Boundary terms in a cluster bound for the spinless t–V model on the NbO net at n = 2/9

Spinless fermions move on an infinite three-dimensional lattice with sites A, B and C in each cell. Each cell's bonds, with the far end's cell offset in brackets, are B–A(1,0,0), C–A(1,0,0), A–B(0,1,0), C–B(0,1,0), A–C(0,0,1), B–C(0,0,1). Each site has four bonds.

  H = Σ_bonds [−t T_ij + V n_i n_j],

with T_ij = c†_i c_j + h.c. and n_i = c†_i c_i. Here t = 1 and V = −1. There are n = 2/9 fermions per site, or 2/3 per cell, and e is the ground-state energy per site.

Take the cluster A000 B000 A001 C001 B011 A101, with sites numbered 1 to 6 in that order. Sites are named by position, so B100 is site B of cell (1,0,0). Which equalities between the means of equivalent operators raise its lower bound on e most, starting from equal weights?

Bounds are rounded outwards (lower ones down, upper ones up). Gaps and percentages come from the printed numbers.

Averaging a ground state over the lattice's symmetries keeps its energy and gives equivalent terms equal means. All sites are equivalent. So if a cluster operator h has the same total coefficient, for each type of term, as one cell of H − μ Σ n_i, then 3e − (2/3)μ = ⟨h⟩, which is at least the lowest level λ of h over all sectors of particle number. Each bound has its own best μ, and a cluster's means refer to a mixture of the lowest states of h with the right density. The cluster has the bonds 14 24 35 45 46. Equal weights give
  h = −1.2(T_14 + T_24 + T_35 + T_45 + T_46) − 1.2(n_1 n_4 + n_2 n_4 + n_3 n_5 + n_4 n_5 + n_4 n_6) − μ[0.5(n_1 + n_2 + n_3 + n_4 + n_5 + n_6)],
and e ≥ −0.9870 at μ ≈ −2.83. The largest sector has 20 states. Some of the means that should agree are (uncertified)
  T_14 0.468, T_24 0.468, T_35 0.411, T_45 0.513;
  n_1 n_4 0.005, n_2 n_4 0.005, n_3 n_5 0.013, n_4 n_5 0.110;
  n_1 0.120, n_2 0.120, n_3 0.156, n_4 0.496, n_5 0.323.

Upper bounds come from trial states. Uncorrelated sites, filled at random, have energy −8/81. A Hartree–Fock state with about equal densities on all sites gives e ≤ −0.6348. Separate rods holding 13/18 of the bonds, in matrix-product states of bond dimension 50, give e ≤ −0.5557. A gap is the distance from a lower bound to −0.6348, relative to the energy −8/81 + 0.6348 ≈ 0.5360 gained over the uncorrelated sites.

If operators F and G are equivalent in the lattice, a multiple of F − G may be added to h, and the best one forces ⟨F⟩ = ⟨G⟩. Below, operators are averaged over the permutations generated by (1 6). For the five types of operator whose means disagree most, among simple ones on up to three orbitals, imposing just the most violated relation gives
  n_4 − n_2, with mean 0.376: e ≥ −0.9204;
  n_4 T_35 − n_1 T_24, with mean 0.169: e ≥ −0.9429;
  n_5 T_24 − n_1 T_46, with mean 0.108: e ≥ −0.9664;
  n_4 n_5 − n_1 n_4, with mean 0.105: e ≥ −0.9562;
  T_45 − T_35, with mean 0.102: e ≥ −0.9821.
Each step below makes such trials and keeps the best, reoptimizing all coefficients. An arrow is a translation, and ~ another symmetry.
step | F | G | their sites | ⟨F⟩, ⟨G⟩ before | both after | lower bound | its rise as a share of the starting gap
1 | n_4 | n_2 | C001 ~ B000 | 0.496, 0.120 | 0.364 | −0.9204 | 19%
2 | n_4 | n_1 | C001 ~ A000 | 0.364, 0.091 | 0.217 | −0.8354 | 24%
3 | T_12 | T_34 | A000 B000 ~ A001 C001 | 0.434, 0.170 | 0.262 | −0.8277 | 2.2%
4 | n_1 T_35 | n_3 T_14 | A000 A001 B011 ~ A001 A000 C001 | 0.080, 0.021 | 0.048 | −0.8197 | 2.3%
5 | n_5 | n_3 | B011 ~ A001 | 0.239, 0.167 | 0.217 | −0.8165 | 0.9%
6 | T_16 | T_25 | A000 A101 ~ B000 B011 | 0.450, 0.272 | 0.354 | −0.8136 | 0.8%
7 | n_5 T_12 | n_1 T_26 | B011 A000 B000 ~ A000 B000 A101 | 0.015, −0.019 | 0.007 | −0.8124 | 0.3%
8 | n_4 T_35 | n_3 T_45 | C001 A001 B011 ~ A001 C001 B011 | 0.048, 0.033 | 0.044 | −0.8116 | 0.2%
9 | n_4 T_35 | n_5 T_14 | C001 A001 B011 ~ B011 A000 C001 | 0.044, 0.038 | 0.043 | −0.8111 | 0.1%
10 | T_34 | T_15 | A001 C001 ~ A000 B011 | 0.259, 0.242 | 0.253 | −0.8108 | 0.1%
11 | n_4 T_13 | n_5 T_13 | C001 A000 A001 ~ B011 A000 A001 | −0.035, −0.040 | −0.039 | −0.8105 | 0.1%
12 | n_4 T_25 | n_4 T_16 | C001 B000 B011 ~ C001 A000 A101 | 0.029, 0.023 | 0.028 | −0.8103 | 0.1%
13 | n_5 T_12 | n_2 T_15 | B011 A000 B000 ~ B000 A000 B011 | 0.001, −0.002 | −0.0002 | −0.8102 | 0.03%

Steps 3, 4, 6, 7, 8, 9, 10, 11, 12 and 13 bring in operators that h did not contain. Rounded to three decimals, the final certificate, at μ = −2.476, adds to h
  0.784(n_4 − n_2) + 1.627(n_4 − n_1) + 0.185(T_12 − T_34) + 0.363(n_1 T_35 − n_3 T_14) + 0.566(n_5 − n_3) + 0.192(T_16 − T_25) + 0.129(n_5 T_12 − n_1 T_26) + 0.057(n_4 T_35 − n_3 T_45) + 0.988(n_4 T_35 − n_5 T_14) + 0.242(T_34 − T_15) + 0.312(n_4 T_13 − n_5 T_13) + 0.256(n_4 T_25 − n_4 T_16) + 0.077(n_5 T_12 − n_2 T_15).
With 0, 1, 2, … fermions the lowest levels are about 0.00, −0.780, −0.780, −0.780, −0.72, −0.780, 1.43. The proved minimum gives e ≥ [−0.7805 − 2.476 × 2/3]/3 ≥ −0.8104. A separate certificate, not shown, has less rounded coefficients, and its own minimum over all particle numbers gives −0.8102.

Optimizing the weights of H's terms imposes 10 relations and gives −0.8182. Whole families add to that:
family | more relations | lower bound | share of that gap closed
+ n_k T_ij | 18 | −0.8097 | 4.6%
+ T_ij | 3 | −0.8098 | 4.6%
+ n_k n_i n_j | 6 | −0.8141 | 2.2%
+ n_i n_j | 3 | −0.8180 | 0.1%
+ the families on up to two orbitals together | 6 | −0.8096 | 4.7%
+ the families on up to three orbitals together | 30 | −0.8090 | 5.0%
The single families' largest mismatches at the optimized weights are n_5 T_16 0.026 against n_2 T_16 −0.012; T_12 0.356 against T_34 0.249; n_1 n_2 n_6 0.027 against n_1 n_2 n_5 0.013; n_3 n_4 0.035 against n_1 n_5 0.031.
The last row took 0.4 s from a warm start, and the 13 chosen relations reach 99.3% of its gain over their starting point.

The gap 0.1742 of the best bound splits among the terms of H by the difference of their uncertified means:
term | coefficient per site | mean in the bound | in the best trial state | part of the gap
T_ij | −2 | 0.390 | 0.289 | 0.202
n_i n_j | −2 | 0.015 | 0.029 | −0.028

Result: −0.8090 ≤ e ≤ −0.6348, a gap of 33%. The lower bound comes from adding the families on up to three orbitals together, by a separate certificate that is not shown.